Bounds along a uniform stretch of two electrons on charges 3/2 and 3/4

Two electrons move in the continuum around fixed point charges: X(1) and X(2) are a distance R apart. In atomic units Ĥ = h₁ + h₂ + 1/r₁₂ + 1.125/R, with h = −∇²/2 − (3/2)/r_X(1) − (3/4)/r_X(2), and the last term of Ĥ is the Coulomb energy among the centres. The point group is C∞v, of whose rotations about the z axis only multiples of 45° are used to sort the states. Enclose the lowest singlet and triplet at R = 1, 2 and 4, and the two-electron levels between those sizes.

Bounds are rounded outwards (lower ones down, upper ones up). Gaps come from the printed numbers.

Certified lower bounds on the lowest few levels of h are:

R | 1σ | 2σ | 1π | 3σ
1 | −1.8572 | −0.7154 | −0.5976 | −0.5373
2 | −1.5164 | −0.7811 | −0.5404 | −0.4710
4 | −1.3145 | −0.6634 | −0.4531 | −0.4061

The electrons' repulsion is positive, so filling those levels gives a lower bound, called bare. Bazley's bound restores part of the repulsion, by the Cauchy–Schwarz inequality 1/r₁₂ ≥ (Q r₁₂ Q)⁻¹ on a set Q of orbital pairs. Correlated Gaussians give the upper bound. If that lies below Bazley's bound ρ on the next level of the same symmetry (or a later one, if several are treated together), their residual, weighted by the inverse kinetic energy, gives a third lower bound (Temple and Lehmann). The lowest singlet has no node and so is totally symmetric, while for other spins the lower bounds are taken over every symmetry and Gaussians are tried in the likeliest. The leading configurations' weights are uncertified. These first tables omit the Coulomb energy among the centres, and give in brackets the gap to the upper bound as a share of the trial function's mean electron repulsion W.

R | lowest singlet found | W | bare | Bazley | ρ | best enclosure
1 | ¹Σ⁺ (1σ)² 93%, 1σ 3σ 3% | 0.796 | −3.7144 | −2.8346 (3.9%) | −2.072 | [−2.80367298, −2.80367073] (0.00028%)
2 | ¹Σ⁺ (1σ)² 87%, 1σ 2σ 6% | 0.643 | −3.0328 | −2.2804 (3.6%) | −1.798 | [−2.25707448, −2.25707065] (0.00060%)
4 | ¹Σ⁺ (1σ)² 77%, 1σ 2σ 14% | 0.592 | −2.6290 | −1.8939 (6.4%) | −1.69 | [−1.85592975, −1.85592191] (0.0013%)

R | lowest triplet found | W | bare | Bazley | ρ | best enclosure
1 | ³Σ⁺ 1σ 2σ 81%, 1σ 4σ 12% | 0.375 | −2.5726 | −2.1289 (0.69%) | −2.079 | [−2.126654, −2.126307] (0.093%)
2 | ³Σ⁺ 1σ 2σ 94%, 1σ 4σ 3% | 0.369 | −2.2975 | −1.8976 (0.68%) | −1.705 | [−1.8951047, −1.8950828] (0.0059%)
4 | ³Σ⁺ 1σ 2σ 95% | 0.249 | −1.9779 | −1.7131 (0.90%) | −1.466 | [−1.71087320, −1.71086765] (0.0022%)

R | triplet − singlet with Bazley's bounds | with the best
1 | [0.67477073, 0.708293] | [0.67701673, 0.67736598]
2 | [0.35947065, 0.3853172] | [0.36196595, 0.36199168]
4 | [0.14282191, 0.18303235] | [0.14504871, 0.14506210]

Scaling lengths by R turns R²Ĥ into a kinetic energy plus R times a fixed potential, so for the total energy R²E is concave. At each size a, adding the centres' unrounded energy gives totals L ≤ E ≤ U. Chords of a²L bound R²E from below, and the trial function, of kinetic energy T, gives the tangent a²T + a(U − T)R from above. U is raised by 0.0001, which covers the rounding of T for R ≥ a/2.

a | singlet [L, U] | T | a²L | tangent | halfway to the next size
1 | [−1.6787, −1.6785] | 1.9997 | −1.6787 | 1.9997 − 3.6782R | E(1.5) ∈ [−1.88, −1.57]
2 | [−1.6946, −1.6944] | 1.5376 | −6.7784 | 6.1504 − 6.4640R | E(3) ∈ [−1.78, −1.47]
4 | [−1.5747, −1.5745] | 1.4306 | −25.1952 | 22.8896 − 12.0204R | —

a | triplet [L, U] | T | a²L | tangent | halfway to the next size
1 | [−1.0017, −1.0012] | 1.7135 | −1.0017 | 1.7135 − 2.7147R | E(1.5) ∈ [−1.41, −1.05]
2 | [−1.3327, −1.3324] | 1.6249 | −5.3308 | 6.4996 − 5.9146R | E(3) ∈ [−1.57, −1.26]
4 | [−1.4297, −1.4295] | 1.4518 | −22.8752 | 23.2288 − 11.5252R | —